Exactly solvable pieces for the spin-1/2 Heisenberg model on the prismatic pentagonal lattice, J = (1, 1, 1)

Spins 1/2 sit on the infinite prismatic pentagonal lattice (the dual of the tiling 3³.4²). Its 2D cell has three sites (A, B1, B2), and B2(−1,0) is B2 shifted by (−1,0) cells. Each cell's five bonds form three symmetry classes:
class 1, J₁ = 1: B1–B2, B1–B2(−1,0) (making chains)
class 2, J₂ = 1: A–B1, A–B2(0,−1) (making three-site paths)
class 3, J₃ = 1: A–A(1,0) (making chains)
H = Σ J Sᵢ·Sⱼ counts each bond once, with ħ = 1. Bound the ground-state energy per site, e.

Decimal bounds are rounded outwards (lower ones down, upper ones up). Gaps and percentages come from the printed numbers.

Let cₖ be the mean of ⟨S·S⟩ over class k. The classes have 2/3, 2/3 and 1/3 bonds per site, so e = (2/3)c₁ + (2/3)c₂ + (1/3)c₃. An operator inequality on a small piece, averaged over its symmetry copies, constrains c₁, c₂ and c₃ in any state. Minimizing e under such constraints gives a lower bound. A piece's sites are numbered as listed, and a sum of spins shares its letter with its quantum number.

Single bonds allow −3/4 ≤ c₁, c₂, c₃ ≤ 1/4, so e ≥ −5/4, with the optimum c = (−3/4, −3/4, −3/4).

Stars.
(a) On the three-arm star {B1, A, B2, B2(−1,0)}, K = S₂+S₃+S₄ and T = S₁+K give S₁·K = (1/2)T(T+1) − (1/2)K(K+1) − 3/8, with minimum −5/4 at (K, T) = (3/2, 1) (next −3/4 at (1/2, 0), then 1/4 at (1/2, 1)). Its bonds 1–3, 1–4 (class 1) and 1–2 (class 2) give 2c₁ + c₂ ≥ −5/4, which the last optimum's −9/4 violates.
(b) On the four-arm star {A, B1, A(1,0), A(−1,0), B2(0,−1)}, K = S₂+S₃+S₄+S₅ and T = S₁+K give S₁·K = (1/2)T(T+1) − (1/2)K(K+1) − 3/8, with minimum −3/2 at (K, T) = (2, 3/2) (next −1 at (1, 1/2), then 0 at (0, 1/2)). Its bonds 1–2, 1–5 (class 2) and 1–3, 1–4 (class 3) give 2c₂ + 2c₃ ≥ −3/2, which the last optimum's −3 violates.
By (a) and (b), e = (1/3)(2c₁ + c₂) + (1/6)(2c₂ + 2c₃) ≥ −5/12 − 1/4 = −2/3, now at c = (−3/8, −1/2, −1/4).

Trial states give upper bounds.
Point the spins in a plane, with A at 0°, B1 at 180°, B2 at 60°, and turn them by 120° and 240° per cell along the two axes. Then c₁ = (1/4)cos 120°, c₂ = (1/4)cos 180° and c₃ = (1/4)cos 120°, so e ≤ −7/24 < −0.2916.
Put B1 down and A and B2 up, reversing with each step along the second axis. Then 2 of 2, 2 of 2 and 0 of 1 bonds are antiparallel, so c = (−1/4, −1/4, 1/4) and e ≤ −1/4 = −0.25.
On each antiparallel bond, with i up and j down, now apply exp(−2iθ SˣᵢSʸⱼ), and write s = sin θ, u = cos θ. These gates commute, and a partner of spin S shortens a site's mean spin by u^(2S). Summing 2S over a site's partners gives m = 2 (A) and 3 (B1, B2). With g = uᵐ⁻¹, a gated bond's ⟨S·S⟩ is multiplied by gᵢgⱼ + s(gᵢ + gⱼ), and any other's by u^(2S) for each partner that its ends don't share:
  c₁ = −(1/4)u⁴ − (1/2)su²
  c₂ = −(1/4)u³ − (1/4)su − (1/4)su²
  c₃ = (1/4)u⁴
At s = 0.44, c ≈ (−0.3400, −0.3685, 0.1626) and e ≤ −0.4181.
Or isolate the bonds {A, A(1,0)}, {B1, B2} and {B1(0,1), B2(0,1)}, repeated by (2,0) and (1,−1). Rotation-averaged ground states make all other bonds vanish. So e ≤ (−3 × 3/4)/6 = −3/8 = −0.375.

Each row keeps the pieces above it, except in the last column. Gaps run from the exact fractions above to the −0.4181 of the gated state, relative to its magnitude.
pieces added | inequalities kept for these pieces (the strongest for each left side) | e ≥ | gap | e ≥ from these and single bonds
single bonds | 6 | −1.2500 | 199% | −1.2500
stars | 8 | −0.6667 | 59% | −0.6667
Of the inequalities kept in all rows together, six aren't printed above, as no bound in the table needs them.

So −0.6667 ≤ e ≤ −0.4181. The gated state leaves slack 0.2015 in (a) and 1.0882 in (b). Multiplied by 1/3 and 1/6, that is 27% and 73% of the gap of 0.2486. With e ≤ −0.4181, the inequalities above force c₁ ≤ 0.123.

Varying J₂ alone also uses:
  2c₂ ≥ −1, from equal weights on the two-arm star {A, B1, B2(0,−1)}
  2c₃ ≥ −1, from equal weights on the two-arm star {A, A(1,0), A(−1,0)}
  2c₁ ≥ −1, from equal weights on the two-arm star {B1, B2, B2(−1,0)}
The bound is then a broken line:
J₂ | optimal c | e ≥
0 to 1 | (−1/2, −1/4, −1/2) | −1/2 − (1/6)J₂
1 to 2 | (−3/8, −1/2, −1/4) | −1/3 − (1/3)J₂